The Hartree–Fock weight in NSe, from energy moments

NSe has a bond of 1.65 Å, with z pointing from N to Se. Ĥ is the Coulomb Hamiltonian of 11 electrons (30 more are frozen) in 8 orbitals: 7σ² 8σ² 9σ² 4π⁴ 5π¹ of Hartree–Fock (ROHF) in cc-pVTZ, and the 2 virtual combinations closest to the STO-3G space. Its rounded integrals define a finite-basis problem, not the continuum one. Energies are in mEh, with totals counted from E(ROHF) = −2454.257 Eh. The spin-averaged Fock levels are 7σ −1164 (62% on N), 8σ −781 (63% on Se), 9σ −519 (61% on N), 4π −453 (56% on Se), 5π −163/72 and 10σ 385 (60% on Se). Percentages are uncertified weights of orbitals on atoms and, below, of vectors in excitations i → a of the ROHF determinant (only the largest are listed).

ψ is the lowest of 252 ²B₁ states (in C₂v), with energy E₀. Bound w = |⟨Φ|ψ⟩|², for the ROHF determinant Φ, from its Lanczos coefficients a_k (diagonal) and b_k, which encode its energy moments, and a sharp floor under the second level. Bounds are rounded outwards. Widths are taken from the printed bounds; other table entries, intermediate steps and diagnostics use unrounded values.

As exceptions, (V/D)², the share of the variance and the share of the slack come from the printed numbers.

The second ²B₁ level (90% 4π → 5π), rounded down, is β = 62. A verified Cholesky factorization of Ĥ − β plus a rank-one term proves that only ψ lies below it (this step needs the whole matrix, and is not timed below). So w is Φ's whole weight below 62. These are the heaviest excitations in ψ, each with the norm V and mean energy D of its part of ĤΦ, and the first-order weight (V/D)² (all uncertified):
excitation | coupling V | energy D | (V/D)² | weight in ψ
4π² → 5π² | 183 | 686 | 0.071 | 0.049
4π → 5π | 14 | 132 | 0.011 | 0.019
9σ 4π → 5π 10σ | 197 | 1067 | 0.034 | 0.018
7σ 4π → 5π 10σ | 125 | 1582 | 0.0062 | 0.0040
9σ² → 10σ² | 96 | 1183 | 0.0066 | 0.0033

Their V² make up 79% of the variance, b₁² = 350.84². With a₁ = 0, Cantelli's inequality gives w ≥ 62²/(62² + 350.84²) ≈ 0.030. Next, a₂ = 1468.99, so the Ritz values are 734.495 ∓ √(734.495² + 350.84²) = −79.49 and 1548.48. As E₀ is below the first, averaging (Ĥ − 1548.48)² in Φ gives w ≤ (350.84² + 1548.48²)/1627.97² ≈ 0.952 (Gauss). For the other side, the pivots of the Lanczos matrix minus β start from d₁ = −62, with d₂ = 1468.99 − 62 + 350.84²/62 = 3392.3. Closing the chain with a* = β + b₂²/d₂ = 62 + 676.38²/3392.3 = 196.9 makes β an eigenvalue, with the levels −214.9, 62 and 1818.7 (Gauss–Radau) and the lowest eigenvector (1, −0.6125, 1.0062). No spectrum with these moments has less weight below β (Chebyshev–Markov–Stieltjes), so w ≥ 1/(1 + 0.6125² + 1.0062²) ≈ 0.418.

Repeating this for 10 steps (0.4 ms to find a_k and b_k), the lowest levels also enclose E₀ (Lehmann, Ritz). The last column uses the uncertified w = 0.8921:
k | a_k | b_k | d_k | a* | E₀ ≥ | E₀ ≤ | w ≥ | w ≤ | width/(1 − w)
1 | 0 | 351 | −62 | −1923 | −1985.3 | 0 | 0.030 | 1 | 9.0
2 | 1469 | 676 | 3392 | 197 | −214.9 | −79.4 | 0.418 | 0.952 | 4.9
3 | 1935 | 920 | 1738 | 549 | −121.4 | −92.1 | 0.729 | 0.929 | 1.9
4 | 1930 | 1083 | 1381 | 911 | −106.7 | −96.0 | 0.825 | 0.917 | 0.85
5 | 2223 | 1111 | 1313 | 1002 | −102.4 | −97.9 | 0.862 | 0.908 | 0.43
6 | 2264 | 998 | 1262 | 851 | −100.6 | −98.8 | 0.880 | 0.902 | 0.20
7 | 1765 | 883 | 914 | 915 | −100.05 | −99.28 | 0.886 | 0.898 | 0.11
8 | 1810 | 974 | 894 | 1123 | −99.88 | −99.51 | 0.8891 | 0.8950 | 0.055
9 | 2040 | 809 | 917 | 777 | −99.78 | −99.63 | 0.8906 | 0.8933 | 0.025
10 | 1752 | 837 | 975 | 780 | −99.737 | −99.680 | 0.8914 | 0.8927 | 0.012

At k = 3, 82% of the slack is in the lower bound, whose spectrum puts 0.22 at 62. The true second level has 0.0037, and the heaviest excited levels have 0.016 at 110 (93% 4π → 5π), 0.0071 at 233 (68% 4π → 5π) and 0.016 at 461 (58% 4π² → 5π²), uncertified. Lowering β to −19 or −67 would leave w ≥ 0.432 or 0.072. Knowing E₀ = −99.71 would give Eckart's w ≥ 62/161.71 ≈ 0.383, and Gordon's w ≤ 1/(1 + (99.71/350.84)²) ≈ 0.926, and then [0.812, 0.909] at k = 2, [0.869, 0.901] at k = 3 and [0.882, 0.897] at k = 4.

Varying N–Se, with new orbitals each time:
N–Se | b₁ | a₂ | b₂ | β | w ≥ (Cantelli) | w at k = 2 | w later | heaviest excitation
1.40 Å | 336 | 1693 | 733 | 156 | 0.177 | [0.671, 0.965] | [0.9406, 0.9425] at k = 6 | 3.4% 4π² → 5π²
1.65 Å | 351 | 1469 | 676 | 62 | 0.030 | [0.418, 0.952] | [0.8906, 0.8933] at k = 9 | 4.9% 4π² → 5π²
1.90 Å | 348 | 1240 | 627 | −6 | none | [0.172, 0.937] | [0.8155, 0.8191] at k = 11 | 6.7% 4π² → 5π²

So w falls at each step from 1.40 Å to 1.90 Å.